Magnetization steps of spins 1/2 on a Möbius ladder with 9 rungs

All 18 sites have spin s = 1/2. H = Σ J Sᵢ·Sⱼ over 27 bonds:
J = 1 on the path 1–2–…–18, 1–10, 1–18, 2–11, 3–12, 4–13, 5–14, 6–15, 7–16, 8–17, 9–18
Bound the lowest energy E(S) of each total spin. With M the total Sᶻ, which M are provably the ground state's in H − hM?

Bounds on E(S) are rounded outwards (lower ones down, upper ones up). Gaps, steps and percentages come from the printed numbers.

The polarized state has E(9) = 27×0.25 = 6.75. A magnon Σ uᵢS⁻ᵢ lowers this by ε if εuᵢ = Σⱼ J sⱼ(uᵢ − uⱼ). Here Σⱼ J sⱼ is 1.5 on every site, which leads to ε(ε − 3/2)⁴(ε − 3)(ε³ − 3ε² + (9/4)ε − 3/8)²(ε³ − 6ε² + (45/4)ε − 51/8)² = 0. The largest ε is 3. Magnons are bosons whose hard cores and SᶻSᶻ repulsion (J > 0) only raise the energy, so E(9 − k) ≥ 6.75 − 3k, and ε is the saturation field. A mode with this ε has u = 1 on {1,3,5,7,9,11,13,15,17} and −1 on {2,4,6,8,10,12,14,16,18}.

For S = 3, split H − 2M into solvable pieces and their symmetry images, whose minima add up to a lower bound. S(A) sums the spins on the sites A, and a ⊗ b → c gives the sizes of two spins and of their sum. M′ is a piece's own M:
  0.5 S₁·S₂ − 0.5M′ is least at 1/2 ⊗ 1/2 → 0: 0.5×(−0.75) − 0.5×0 = −0.375 [18 images]
  0.5 S(1,9)·S(10,18) − 0.5M′ is least at 1 ⊗ 1 → 0: 0.5×(−2) − 0.5×0 = −1 [9 images]
Bonds in several pieces get their full J: 2×0.5 = 1 on 1–2, 1–10 (and bonds equivalent by symmetry). The pieces' fields total 4×0.5 = 2 on every site. The sum is −18×0.375 − 9×1 = −15.75, so at M = S, E(S) ≥ −15.75 + 2S.

A moment bound minimizes ⟨H⟩ requiring only ⟨O†O⟩ ≥ 0 for spin polynomials O of a given degree (at degree 3, scalars and vectors on connected sites), and that S² acts as S(S+1) in the moments used. From degree 2 it also uses two facts about a sector's lowest state: ⟨[H, Sᵢ·Sⱼ×Sₖ]⟩ = 0, and ⟨[O, [H, O]]⟩ ≥ 0 for O = Σ c Sᵢ·Sⱼ. At S = 3 the sizes are 9 (<0.1 s), 317 (0.8 s) and 767 (2 s) moments. Certified bounds on E(S), with the pieces retuned for each S:
S | multiplets | magnons ≥ | pieces ≥ | degree 1 ≥ | degree 2 ≥ | degree 3 ≥ | trial ≤
8 | 17 | 3.750 | 3.750 | −8.251 | 3.749 | 3.749 | 3.750
7 | 135 | 0.750 | 0.750 | −10.917 | 0.777 | 0.837 | 0.876
6 | 663 | −2.250 | −2.250 | −13.251 | −1.942 | −1.843 | −1.762
5 | 2244 | −5.250 | −5.250 | −15.251 | −4.363 | −4.203 | −4.094
4 | 5508 | −8.250 | −7.750 | −16.917 | −6.391 | −6.222 | −6.090
3 | 9996 | −11.250 | −9.750 | −18.251 | −8.027 | −7.883 | −7.734
2 | 13,260 | −14.250 | −11.250 | −19.251 | −9.278 | −9.161 | −9.007
1 | 11,934 | −17.250 | −11.250 | −19.917 | −10.115 | −10.030 | −9.888
0 | 4862 | −20.250 | −11.250 | −20.251 | −10.496 | −10.444 | −10.428

Relative to the spectrum's width, about 6.75 + 10.428 = 17.178, the worst gaps to the trial energies are 57% for magnons (at S = 0), 13% for pieces (at S = 2), 70% for degree 1 (at S = 8), 1.8% for degree 2 (at S = 4) and 0.90% for degree 3 (at S = 2).

M = S is lowest wherever its trial energy − hS is below the lower bound − hS′ of every other spin S′. That proves these steps below saturation:
  M = 0 between h = 0 and −10.03 + 10.428 = 0.398
  M = 1 between h = −9.888 + 10.444 = 0.556 and −9.161 + 9.888 = 0.727
  M = 2 between h = −9.007 + 10.03 = 1.023 and −7.883 + 9.007 = 1.124
  M = 3 between h = −7.734 + 9.161 = 1.427 and −6.222 + 7.734 = 1.512
  M = 4 between h = −6.09 + 7.883 = 1.793 and −4.203 + 6.09 = 1.887
  M = 5 between h = −4.094 + 6.222 = 2.128 and −1.843 + 4.094 = 2.251
  M = 6 between h = −1.762 + 4.203 = 2.441 and 0.837 + 1.762 = 2.599
  M = 7 between h = 0.876 + 1.843 = 2.719 and 3.75 − 0.876 = 2.874
  M = 8 between h = 3.75 − 0.837 = 2.913 and 6.75 − 3.75 = 3
The widest of these, at M = 0, spans 13% of the saturation field. The graph is bipartite, so Lieb–Mattis gives S = 0 at h = 0 without any numerics.